Beyond T2 with three-electron density matrices: the acetaldehyde enolate ion (H₂CCHO⁻) with its H1–C1–C2–O dihedral at 40°, (6e, 6o)

The model geometry is planar Cs, with these bond lengths in Å: C1–C2 1.39; C2–O 1.25; C1–H1 1.09; C1–H2 1.09; C2–H3 1.14. Angles: O–C2–C1 131°, H1–C1–C2 121°, H2–C1–C2 121°, H3–C2–C1 111°. Dihedral: H1–C1–C2–O 0°. From there the two halves turn rigidly about C1–C2, until the dihedral H1–C1–C2–O is 40°. H is the Coulomb Hamiltonian of 6 electrons in the 6 natural orbitals of a singlet CASSCF/def2-SVP solution, with 9 inner orbitals kept full. This finite model is defined by its integrals in double precision, and its lower bounds say nothing about the continuum.

Orbitals (main atomic weights):
1: σ(C1–C2); C2 2p 29%, C1 2s 26%, C1 2p 23%
2: σ(C1–H1); C1 2p 47%, H1 1s 40%
3: π(C1–C2); C1 2p 73%, C2 2p 20%
4: π*(C1–C2, C2–O); C2 2p 46%, C1 2p 26%, non-valence 14%
5: σ*(C1–H1); H1 1s 41%, C1 2s 28%
6: σ*(C1–C2); C1 2p 37%, C2 2s 23%, C2 2p 19%

The determinant Φ with occupations |222000⟩ lies at −152.1470 hartree. E is H's lowest singlet eigenvalue, in millihartree (mEh) from there, and −E will be called the correlation energy. How much of the gap that the two-electron conditions leave do the four three-electron conditions close, and which of them matter?

Energy bounds are rounded outwards (lower ones down, upper ones up). The gaps and percentages that follow come from the printed numbers.

⟨H⟩ is linear in the one- and two-electron density matrices (the moments), so its minimum under conditions that every state obeys is a lower bound, here certified in interval arithmetic. The minimizing moments are called the optimum. With annihilators a, occupations n = a†a and their total N, ⟨B†B⟩ ≥ 0 for any linear combination B of monomials aa (D), a†a† (Q) or a†a (G). For aaa (T1) or a†aa (T2), the three-electron terms cancel in ⟨B†B + BB†⟩ ≥ 0. The moments are spin-invariant, and obey the sum rules ⟨X(N − 6)⟩ = ⟨XS_z⟩ = 0 for X = 1 or a†a.

Full CI (175 singlet functions) gives a state Ψ with the leading weights |222000⟩ 0.961, |220200⟩ 0.014, |202020⟩ 0.0043, |121101⟩ 0.0042, |211101⟩ 0.0032, |121110⟩ 0.0029. Ψ proves E ≤ −64.6243 and is numerically exact, so a lower bound's gap to that is its own slack. With two-electron moments alone:
conditions | E ≥ | gap | gap over −E | seconds
DQG | −68.48 | 3.8557 | 6.0% | 0.2
DQG+T1 | −65.549 | 0.9247 | 1.4% | 0.3
DQG+T1+T2 | −64.7828 | 0.1585 | 0.25% | 1.8

T1 and T2 each ask only that a sum of two squares be positive. With three-electron moments as further unknowns, each square can be held positive alone: ⟨B†B⟩ ≥ 0 for B of type aaa (D3) and a†a†a† (Q3), which add up to T1, and a†aa (E3) and a†a†a (F3), which add up to T2. The sum rules, now also with X = a†a†aa, tie the 20 electron triples to the 15 pairs. The unknowns grow from 372 to 3,067, and the new conditions are matrices of these sizes.
operators | size
D3, Q3, spin 1/2 | 70
D3, Q3, spin 3/2 | 20
E3, F3, spin 1/2 | 216
E3, F3, spin 3/2 | 90

Each line below adds some of them to DQG+T1+T2. An eigenvalue is the least value of a condition's mean square over B with coefficients of norm 1, and the last column has those below −10⁻⁵ of the conditions left out, at the optimum found. That optimum is uncertified. Its three-electron moments do not enter ⟨H⟩ and need not be unique, so one violated inequality can sometimes be mended at no cost, even where the whole condition cannot.
added | E ≥ | gap over −E | share of the DQG+T1+T2 gap closed | seconds | eigenvalues
D3 and Q3 | −64.7828 | 0.25% | 0% | 29 | E3 −0.0015, F3 −0.0016
E3 | −64.6377 | 0.021% | 92% | 41 | Q3 −0.00006, F3 −0.00012
F3 | −64.6367 | 0.019% | 92% | 38 | D3 −0.00011, E3 −0.00017
E3 and F3 | −64.6263 | 0.0031% | 99% | 44 | –
all four | −64.6263 | 0.0031% | 99% | 40 | –

With D3 and Q3, the optimum violates F3, for example on orbitals 1 [σ(C1–C2)], 2 [σ(C1–H1)], 3 [π(C1–C2)], 4 [π*(C1–C2, C2–O)] and 5 [σ*(C1–H1)]. Take B₁ = a†₄↑a†₅↑a₃↓, B₂ = a†₂↑a†₄↑a₅↓, B₃ = a†₁↑a†₄↑a₄↓ and B₄ = a†₂↑a†₄↑a₄↓.
rounded mean of | Ψ | optimum
B₁†B₁ = n₃↓(1−n₄↑)(1−n₅↑) = n₃↓ − n₃↓n₄↑ − n₃↓n₅↑ + n₃↓n₄↑n₅↑ | 0.965789 | 0.965590
B₂†B₂ = (1−n₂↑)(1−n₄↑)n₅↓ | 0.005770 | 0.005863
B₃†B₃ = (1−n₁↑)(1−n₄↑)n₄↓ | 0.002386 | 0.002524
B₄†B₄ = (1−n₂↑)(1−n₄↑)n₄↓ | 0.001574 | 0.001566
B₁†B₂ = (1−n₄↑)a†₂↑a†₃↓a₅↓a₅↑ | −0.004345 | −0.004289
B₁†B₃ = −(1−n₄↑)a†₁↑a†₃↓a₅↑a₄↓ | 0.030511 | 0.030922
B₁†B₄ = −(1−n₄↑)a†₂↑a†₃↓a₅↑a₄↓ | 0.020600 | 0.020969
B₂†B₃ = −(1−n₄↑)a†₁↑a†₅↓a₄↓a₂↑ | −0.000267 | −0.000287
B₂†B₄ = (1−n₂↑)(1−n₄↑)a†₅↓a₄↓ | −0.000790 | −0.000796
B₃†B₄ = −(1−n₄↑)n₄↓a†₂↑a₁↑ | −0.000513 | −0.000595
For B = B₁ − 3B₂ − 16B₃ − 20B₄, the last column gives ⟨B†B⟩ = 0.965590 + 9×0.005863 + 256×0.002524 + 400×0.001566 + 6×0.004289 − 32×0.030922 − 40×0.020969 − 96×0.000287 − 120×0.000796 − 640×0.000595 = −0.015501, against 0.035101 in Ψ. T2 lets this pass, because the optimum's ⟨BB†⟩ is about 3.5, which makes up for it. Imposing this 4×4 block alone gains next to nothing.

The optima can be compared with Ψ. In this selection, n with no arrow counts both spins, and S is an orbital's spin.
rounded mean of | Ψ | all four | DQG+T1+T2 | DQG
n₁ | 1.983 | 1.983 | 1.983 | 1.981
n₂ | 1.979 | 1.979 | 1.979 | 1.978
n₃ | 1.958 | 1.958 | 1.958 | 1.954
n₄ | 0.041 | 0.041 | 0.042 | 0.046
n₅ | 0.021 | 0.021 | 0.021 | 0.023
n₆ | 0.017 | 0.017 | 0.017 | 0.019
a†₄↑a†₄↓a₃↓a₃↑ | −0.118 | −0.118 | −0.118 | −0.121
a†₅↑a†₅↓a₂↓a₂↑ | −0.066 | −0.066 | −0.066 | −0.073
a†₆↑a†₆↓a₁↓a₁↑ | −0.039 | −0.039 | −0.040 | −0.048
S₃·S₄ | −0.006 | −0.006 | −0.006 | −0.005

So −64.6263 ≤ E ≤ −64.6243. The three-electron conditions divide the gap by about 0.1585/0.0020 = 79, for 22 times the run time.